How much frustration a ferromagnet on the line graph of the PtS net survives, J = (−0.25, −1, −1, −0.25, J₅)

Spins 1/2 sit on the infinite line graph of the PtS net (a site on each of its bonds, with two sites joined if those bonds meet). Its 3D cell has eight sites (A1 to A8), and A4(0,1,0) is A4 shifted by (0,1,0) cells. Each cell's 24 bonds form five symmetry classes:
class 1, J₁ = −0.25: A1–A2, A3–A4, A5–A8, A6–A7 (making dimers)
class 2, J₂ = −1: A1–A4(0,1,0), A2–A3(0,1,0), A5–A6, A7–A8 (making dimers)
class 3, J₃ = −1: A1–A3(0,1,0), A2–A4(0,1,0), A5–A7, A6–A8 (making dimers)
class 4, J₄ = −0.25: A1–A6(1,0,1), A1–A8(0,0,1), A2–A5, A2–A7(1,0,0), A3–A6(1,0,1), A3–A8(0,0,1), A4–A5, A4–A7(1,0,0) (making squares)
class 5, J₅ > 0: A1–A3, A2–A4, A5–A7(1,0,0), A6–A8(−1,0,0) (making dimers)
H = Σ J Sᵢ·Sⱼ counts each bond once, with ħ = 1. Bound J₅*, the largest J₅ at which the fully polarized state is a ground state.

Bounds are rounded outwards (lower ones down, upper ones up). Gaps and percentages come from the printed bounds.

Let p₁, p₂, p₃, p₄, p₅ average the singlet projector Π = 1/4 − S·S by class. A cell's energy exceeds the polarized state's by p₁ + 4p₂ + 4p₃ + 2p₄ − 4J₅p₅. Three spins obey aΠ₁₂ + bΠ₂₃ ≥ Π₁₃/(1/a + 1/b) for a, b > 0, like conductances in series. The path A1–A8(0,0,1)–A3 spans a class-5 bond. Sharing each ferromagnetic coupling among that path's symmetry copies gives 1/4 to each of its two class-4 bonds. So J₅* ≥ 1/(2 × 4) = 1/8.

To test a magnon, tilt the spins by small angles proportional to u = 1, 1, −1, −1, 0, 0, 0, 0 on A1, A2, A3, A4, A5, A6, A7, A8, changing sign with each step along the second axis. A bond's Π is then proportional to (Δu)², and by class Σ(Δu)² is 0, 0, 0, 8 × 1² = 8 and 2 × 2² = 8. So J₅* ≤ (0.25 × 8)/8 = 1/4 = 0.25.

Each of these optimized states lies below the polarized one for J₅ over its entry, by interval arithmetic.
state | J₅* ≤
two magnons over 3000 nearby relative positions, with Bloch phases (180°, 180°, 0°) per cell | 0.247
16 unentangled spins, repeated by (1,1,0) (1,−1,0) (0,0,1), with p₅ = 0.50 | 0.251
one 16-site cluster, repeated by (1,1,0) (1,0,−1) (1,−1,0), with p₅ = 0.55 | 0.234
one 16-site cluster joined by three 4-site gates, repeated by (1,1,0) (1,0,−1) (1,−1,0), with p₅ = 0.57 | 0.224
A search for compact bound states of three or four magnons found none that beats one magnon.

Spread the coefficients of p₁ + 4p₂ + 4p₃ + 2p₄ − 4J₅p₅ over a cluster to make an operator W, perhaps with added terms whose weights cancel over equivalent places. If W ≥ 0, then summing its symmetry copies shows that no state lies below the polarized one, so J₅* ≥ J₅. Here are six of 50 clusters tried with tuned weights, each the best trade-off of bound and simplicity in its size range, except IV, picked as a weaker contrast:
I, A1 with its six neighbours: A1, A2, A3(0,1,0), A4(0,1,0), A3, A8(0,0,1), A6(1,0,1)
II, A1 with its six neighbours and two further sites: A1, A2, A3(0,1,0), A4(0,1,0), A3, A8(0,0,1), A6(1,0,1), A5(0,0,1), A7(1,0,1)
III, a triangle with eight of its ten neighbours: A1, A3, A8(0,0,1), A6(1,0,1), A7(0,0,1), A2, A4, A1(0,−1,0), A3(0,1,0), A2(0,−1,0), A4(0,1,0)
IV, a square with its eight neighbours: A1, A2, A4, A3, A5, A7(1,0,0), A8(0,0,1), A6(1,0,1), A1(0,−1,0), A2(0,−1,0), A3(0,1,0), A4(0,1,0)
V, a triangle with its ten neighbours: A1, A3, A8(0,0,1), A6(1,0,1), A6(0,0,1), A5(0,0,1), A7(0,0,1), A2, A4, A1(0,−1,0), A3(0,1,0), A2(0,−1,0), A4(0,1,0)
VI, a triangle with its ten neighbours and one further site: A1, A3, A8(0,0,1), A6(1,0,1), A6(0,0,1), A5(0,0,1), A7(0,0,1), A2, A4, A1(0,−1,0), A3(0,1,0), A2(0,−1,0), A4(0,1,0), A5
The table has the best J₅ at which a search by Newton's method certified each, to 0.001, with the number of free weights in brackets.
cluster | sites | equal weights | tuned weights | added pair terms | added four-site terms | gap relative to 0.224 | seconds
I | 7 | 0.151 | 0.169 (5) | none free | none free | 25% | 0.2
II | 9 | 0.071 | 0.177 (7) | 0.179 (10) | 0.183 (31) | 18% | 2
III | 11 | 0.148 | 0.180 (7) | 0.181 (15) | not run | 19% | 2
IV | 12 | 0.152 | 0.170 (2) | none free | not run | 24% | 3
V | 13 | 0.135 | 0.190 (12) | 0.190 (27) | not run | 15% | 16
VI | 14 | 0.173 | 0.190 (13) | 0.190 (31) | not run | 15% | 36

At J₅ = 0.18, number the sites of III from 1 to 11 and share out these weights evenly:
Π, class 1, total 1: 2.36 over 1–6, 2–7; −1.36 over 8–10, 9–11
Π, class 2, total 4: 3.07 over 1–11, 2–10; 1.82 over 3–5; −0.89 over 6–9, 7–8
Π, class 3, total 4: 4.68 over 1–9, 2–8; −0.68 over 6–11, 7–10
Π, class 4, total 2: 1.02 over 1–3, 2–3; 0.98 over 1–4, 2–4
Π, class 5, total −0.72: −0.49 over 1–2; −0.23 over 3–4; 0 over 6–7
Interval Cholesky factorization proves W ≥ 0.0019 outside the polarized multiplet, where it vanishes, so J₅* ≥ 0.18.

The best lower bound is the table's entry for V with tuned weights, whose certificate isn't printed. So 0.190 ≤ J₅* ≤ 0.224. Cluster V closes 66% of the distance from 0.125 to 0.224. The softest single magnon found would put the threshold at 0.250, which the state of one 16-site cluster joined by three 4-site gates proves too high by at least 0.026.